The vertical singlet–triplet gap of nitrogen trifluoride, by partitioning

Nitrogen trifluoride, NF₃, has three equal bonds from N, spaced evenly about the z axis at the polar angle ∠FNz, one of them in the yz plane. It has N–F = 1.37 Å and ∠FNz = 64°. Ĥ is the Coulomb Hamiltonian of 12 electrons (22 more are frozen) in 9 orbitals: 4e⁴ 5e⁴ 1a₂² 6a₁² of Hartree–Fock (RHF) in cc-pVDZ, and the 3 virtual combinations closest to the STO-3G space. Its rounded integrals define a finite-basis problem, not the continuum one. Energies are in mEh, with totals counted from E(RHF) = −352.552 Eh. The Fock levels are 4e −738 (98% on F), 5e −680 (98% on F), 1a₂ −679 (100% on F), 6a₁ −555 (52% on N), 6e 307 (62% on N) and 7a₁ 320 (52% on F). Percentages are uncertified weights of orbitals on sets of like atoms and, below, of vectors in excitations i → a of the RHF determinant (only the largest are listed). The active orbitals are then relaxed to minimize the mean energy of the two states below (CASSCF), and keep their names.

Bound G = E(triplet) − E(singlet) between the lowest states of each spin in these orbitals (labels in Cs), from growing sets of perturbatively selected configurations. Bounds are rounded outwards. Widths are taken from the printed bounds; other table entries, intermediate steps and diagnostics use unrounded values.

As an exception, the bounds on G come from the printed bounds on the two energies. The Ritz bound U is rounded up.

Each set starts from the heaviest configuration in its spin's lowest state, as found by an untimed diagonalization. The kept configurations give a Ritz bound U, with residual r. Replacing Ĥ's block among the others by anything smaller gives a lower bound, as a small Schur complement. Two choices are a flat floor q, and a scaled diagonal U + κ(D − U), with D each configuration's mean energy. The best q and κ are found from that whole block, and proved by Cholesky factorizations. For small r, the scaled bound is usually about U − e₂/κ, where e₂ = Σr²/(D − U) is the second-order correction.

The singlet (1280 ¹A′ states) starts from RHF's occupations. Its largest second-order terms are 5.54 (5e 1a₂ → 6e 7a₁), 5.42 (5e² → 7a₁²) and 5.10 (4e 5e → 6e 7a₁). With a residual norm of 268.64 and q = 337, the flat bound is 170.27 − √(166.73² + 268.64²) ≈ −146.0.
kept | ms | U | ‖r‖ | q | flat bound | e₂ | κ | scaled bound | state that limits κ
1 | 1200 | 3.6 | 269 | 337 | −146.0 | 46.8 | 0.57 | −71.8 | 26% 5e → 6e
6 | 1300 | −6.8 | 234 | 339 | −126.5 | 33.7 | 0.59 | −61.1 | 23% 4e → 6e
24 | 1000 | −23.7 | 166 | 353 | −88.9 | 16.0 | 0.61 | −49.7 | 37% 4e → 6e
90 | 1000 | −37.7 | 68.7 | 390 | −54.9 | 1.78 | 0.69 | −40.6 | 19% 4e 1a₂ → 6e²
238 | 1200 | −38.76 | 42.0 | 400 | −43.93 | 0.591 | 0.73 | −39.61 | 9.6% 5e 1a₂² 6a₁ → 6e³ 7a₁
576 | 2400 | −39.290 | 14.0 | 1461 | −39.430 | 0.0552 | 0.76 | −39.367 | 17% 4e 1a₂ 6a₁ → 6e² 7a₁
With 238 kept, the scaled bound is 0.27 under the uncertified −39.345, and the flat one 4.6.

The triplet (1686 ³A′ states) starts from 6a₁ → 6e. Its largest second-order terms are 8.70 (4e 5e → 6e 7a₁), 5.30 (5e² 6a₁ → 6e 7a₁²) and 4.98 (5e 1a₂ 6a₁ → 6e² 7a₁). With a residual norm of 300.62 and q = 420, the flat bound is 364.33 − √(55.67² + 300.62²) ≈ 58.5.
kept | ms | U | ‖r‖ | q | flat bound | e₂ | κ | scaled bound | state that limits κ
1 | 3100 | 308.7 | 301 | 420 | 58.5 | 75.1 | 0.33 | 153.4 | 46% 5e → 6e
8 | 3400 | 289.4 | 272 | 439 | 73.8 | 52.2 | 0.42 | 182.6 | 68% 5e → 6e
28 | 3200 | 277.0 | 238 | 782 | 176.9 | 36.5 | 0.63 | 219.7 | 14% 4e 1a₂ → 6e²
106 | 2900 | 251.0 | 123 | 809 | 222.7 | 7.66 | 0.66 | 239.0 | 19% 4e 1a₂ → 6e²
301 | 3000 | 244.7 | 58.8 | 881 | 238.1 | 1.28 | 0.72 | 242.7 | 17% 1a₂² → 6e 7a₁
761 | 4800 | 243.57 | 24.0 | 888 | 242.55 | 0.192 | 0.75 | 243.29 | 32% 1a₂² → 6e 7a₁
With 301 kept, the scaled bound is 0.67 under the uncertified 243.374, and the flat one 5.3. Ignoring the signs outside the kept 301, as Gershgorin's discs do, would cut κ from 0.72 to −0.60.

Factorizations show that no other symmetry of either spin in this space falls below its bound. Row by row, with the better lower bound, G lies in [149.8, 380.5], [189.4, 350.5], [243.4, 326.7], [276.7, 291.6], [281.46, 284.31] and [282.580, 282.937]. The last is [7.6893, 7.6992] eV, with a width of 0.13% of the uncertified |G| = 282.7 mEh. In this space the singlet is lower, as row 1 is the first to show.

Varying N–F, with new orbitals and about 45% kept:
N–F | singlet | energy | triplet | energy | G
1.37 Å | ¹A′, 97% RHF's occupations | [−39.367, −39.290] | ³A′, 92% 6a₁ → 6e | [243.29, 243.57] | [282.580, 282.937]
1.60 Å | ¹A′, 90% RHF's occupations | [44.02, 44.29] | ³A′, 86% 6a₁ → 7a₁ | [188.4, 204.9] | [144.11, 160.88]
1.80 Å | ¹A′, 71% RHF's occupations | [57.16, 57.96] | ³A′, 59% 6a₁ → 7a₁ | [80.8, 148.3] | [22.84, 91.14]
2.20 Å | ¹A′, 29% RHF's occupations | [−365.1, 55.1] | ³A′, 27% 5e → 6e | [−234.1, 69.1] | [−289.2, 434.2]

So G falls at each step up to 1.80 Å.